Choosing moments to bound the energy of a complete bipartite graph of 2 and 4 sites in the Hubbard model

The six sites have one orbital each, and the eight bonds are 2–3, 1–3, 1–4, 1–5, 1–6, 2–4, 2–5 and 2–6. The Hamiltonian is H = −t Σ hᵢⱼ + U Σ nᵢ↑nᵢ↓, where hᵢⱼ = Σσ (c†ᵢσ cⱼσ + h.c.) hops along a bond. Here t = 1 and U = 2, so energies are in units of t.

E₀ is the lowest energy of this finite lattice model with four electrons. Which of 10 families of constraints raise a lower bound on it most cheaply?

Bounds are rounded outwards (lower ones down, upper ones up). Unless stated otherwise, gaps and percentages come from the printed numbers.

The one-electron levels are ±2.828 and 0 (four times), so four free electrons leave an open shell, with two in the four orbitals at 0, at a total of −5.66. With the interaction, the best determinant found, which breaks spin symmetry with |n↑ − n↓| up to 0.59, gives E₀ ≤ −4.8828, and a numerical eigenvector of spin 0 over 225 determinants gives E₀ ≤ −5.0307. Their difference, 0.1479, serves as the correlation energy.

A ground state makes the matrix ⟨A†B⟩ positive semidefinite for A, B in any list of operators, and has ⟨A†(Σnᵢ − 4)⟩ = 0, so the least ⟨H⟩ under these conditions is a lower bound. The first list has 1, cᵢσ, nᵢ, nᵢ↑nᵢ↓, cᵢ↑cᵢ↓, the spins Sᵢ and their adjoints. Averaging over spin rotations and the 48 permutations of the sites that preserve H leaves 23 unknown moments, and the bound is −5.6569, which up to rounding is no better than dropping the interaction.

At site 1 the equations of motion are
  [c₁↑, H] = −c₃↑ − c₄↑ − c₅↑ − c₆↑ + 2n₁↓c₁↑,
  [n₁↓c₁↑, H] = 2n₁↓c₁↑ − (n₁↓c₃↑ − S⁻₁c₃↓ + c†₃↓c₁↑c₁↓) − (n₁↓c₄↑ − S⁻₁c₄↓ + c†₄↓c₁↑c₁↓) − (n₁↓c₅↑ − S⁻₁c₅↓ + c†₅↓c₁↑c₁↓) − (n₁↓c₆↑ − S⁻₁c₆↓ + c†₆↓c₁↑c₁↓).
They suggest some of these 10 candidates, each taken together with adjoints, spin-rotated images and i ↔ j:
- Hubbard operators: nᵢ↓cᵢ↑ on the 6 sites
- spin-flip hops: c†ᵢ↑cⱼ↓ on the 8 bonds
- triplet pairs: cᵢ↑cⱼ↑ on the 8 bonds
- spin-dressed electrons: Sᶻᵢcⱼ↑ + S⁻ᵢcⱼ↓ on the 8 bonds
- charge-dressed electrons: nᵢcⱼ↑ on the 8 bonds
- spin twists: Sᵢ×Sⱼ on the 8 bonds
- distant spin dressings: Sᶻᵢcₖ↑ + S⁻ᵢcₖ↓ on the 7 pairs i, k two bonds apart
- distant charge dressings: nᵢcₖ↑ on the 7 pairs i, k two bonds apart
- two-site density matrices: ρ ⪰ 0 on the 8 bonds
- stationarity conditions: ⟨[H, A†B]⟩ = 0, true of any eigenstate, for A and B of the form cᵢ↑ or nᵢ↓cᵢ↑

Each round tries every candidate left. The table gives the share of the remaining gap that it closes, and in brackets the moments that it adds. Of those that close at least 2% and a third of the round's largest share, the best per added moment is kept. A row ends when its family is kept. We stop after six rounds. Figures for sets whose bounds aren't printed use unrounded values.

candidate | round 1 | round 2 | round 3 | round 4 | round 5 | round 6
Hubbard operators | 46% (7)
spin-flip hops | 0% (10) | 0% (8) | 0% (6) | 0% (6) | 0% (6) | 0% (6)
triplet pairs | 0% (3) | 0% (3) | 0% (3) | 0% (3) | 0% (3) | 0% (3)
spin-dressed electrons | 0% (16) | 63% (17) | 81% (19) | 31% (23)
charge-dressed electrons | 0% (16) | 17% (17) | 27% (23) | 1% (22) | 6% (13) | 5% (13)
spin twists | 0% (3) | 0% (3) | 0% (3) | 0% (3) | 0% (3) | 0% (3)
distant spin dressings | 0% (12) | 69% (10)
distant charge dressings | 0% (12) | 24% (10) | 83% (12)
two-site density matrices | 0% (3) | 18% (0) | 2% (0) | 1% (0) | 4% (0)
stationarity conditions | 0% (6) | 1% (5) | 0.3% (5) | 1% (5) | 1% (5) | 1% (5)

round | added | moments | largest block | seconds for the kept set | E₀ ≥ | gap/correlation energy
1 | Hubbard operators | 30 | 4 | 0.03 | −5.3682 | 228%
2 | distant spin dressings | 40 | 8 | 0.03 | −5.1341 | 70%
3 | distant charge dressings | 52 | 12 | 0.05 | −5.0482 | 12%
4 | spin-dressed electrons | 75 | 14 | 0.06 | −5.0428 | 8.2%
5 | two-site density matrices | 75 | 14 | 0.06 | −5.0423 | 7.8%
6 | charge-dressed electrons | 88 | 14 | 0.09 | −5.0417 | 7.4%

The distant spin dressings work together with the Hubbard operators: they raise the bound by under 0.001 in round 1, but by 0.2341 in round 2. Once the distant charge dressings are in, the gain from spin-dressed electrons falls from 0.084 to 0.0054. Leaving one family out of the final set multiplies its gap by 28 (Hubbard operators), 2.9 (distant spin dressings), 1.05 (distant charge dressings), 1.56 (spin-dressed electrons), 1.04 (two-site density matrices) and 1.05 (charge-dressed electrons).

Here are some uncertified moments of the optima found, beside the symmetry-averaged trial state's. Spin correlations are left out where the energy needn't fix them yet.

moment | round 1 | round 2 | round 6 | trial state
⟨n₁⟩ | 0.637 | 0.521 | 0.503 | 0.502
⟨n₃⟩ | 0.682 | 0.740 | 0.748 | 0.749
⟨n₁↑n₁↓⟩ | 0.035 | 0.041 | 0.040 | 0.041
⟨n₃↑n₃↓⟩ | 0.015 | 0.030 | 0.036 | 0.035
⟨h₁₃⟩ | 0.704 | 0.693 | 0.686 | 0.684
⟨S₁·S₃⟩ | – | – | −0.050 | −0.049

The mean occupations per one-electron orbital, each rounded on its own, are:

level | round 1 | round 2 | round 6 | trial state
−2.828 | 1.991 | 1.960 | 1.942 | 1.937
0.000 | 0.502 | 0.510 | 0.514 | 0.515
2.828 | 0.0003 | 0.001 | 0.002 | 0.002

With the multipliers checked in interval arithmetic, the families kept give −5.0417 ≤ E₀ ≤ −5.0307. For other values of U, here is the bracket with the first list and Hubbard operators, and the share of it that one more family closes.

U | −8 | −2 | 1 | 4 | 8 | 16
E₀ ≤ | −18.147 | −8.278 | −5.291 | −4.692 | −4.352 | −4.092
E₀ ≥ | −18.651 | −8.684 | −5.506 | −5.132 | −4.793 | −4.444
spin-flip hops | 0% | 0% | 0% | 0% | 0% | 0%
triplet pairs | 0% | 0% | 0% | 0% | 0% | 0%
spin-dressed electrons | 11% | 7% | 62% | 62% | 60% | 51%
charge-dressed electrons | 38% | 32% | 17% | 17% | 15% | 11%
spin twists | 0% | 0% | 0% | 0% | 0% | 0%
distant spin dressings | 30% | 47% | 65% | 73% | 71% | 63%
distant charge dressings | 27% | 42% | 23% | 27% | 27% | 21%
two-site density matrices | 0% | 1% | 16% | 20% | 21% | 18%
stationarity conditions | 0% | <0.1% | 0.3% | 2% | 4% | 9%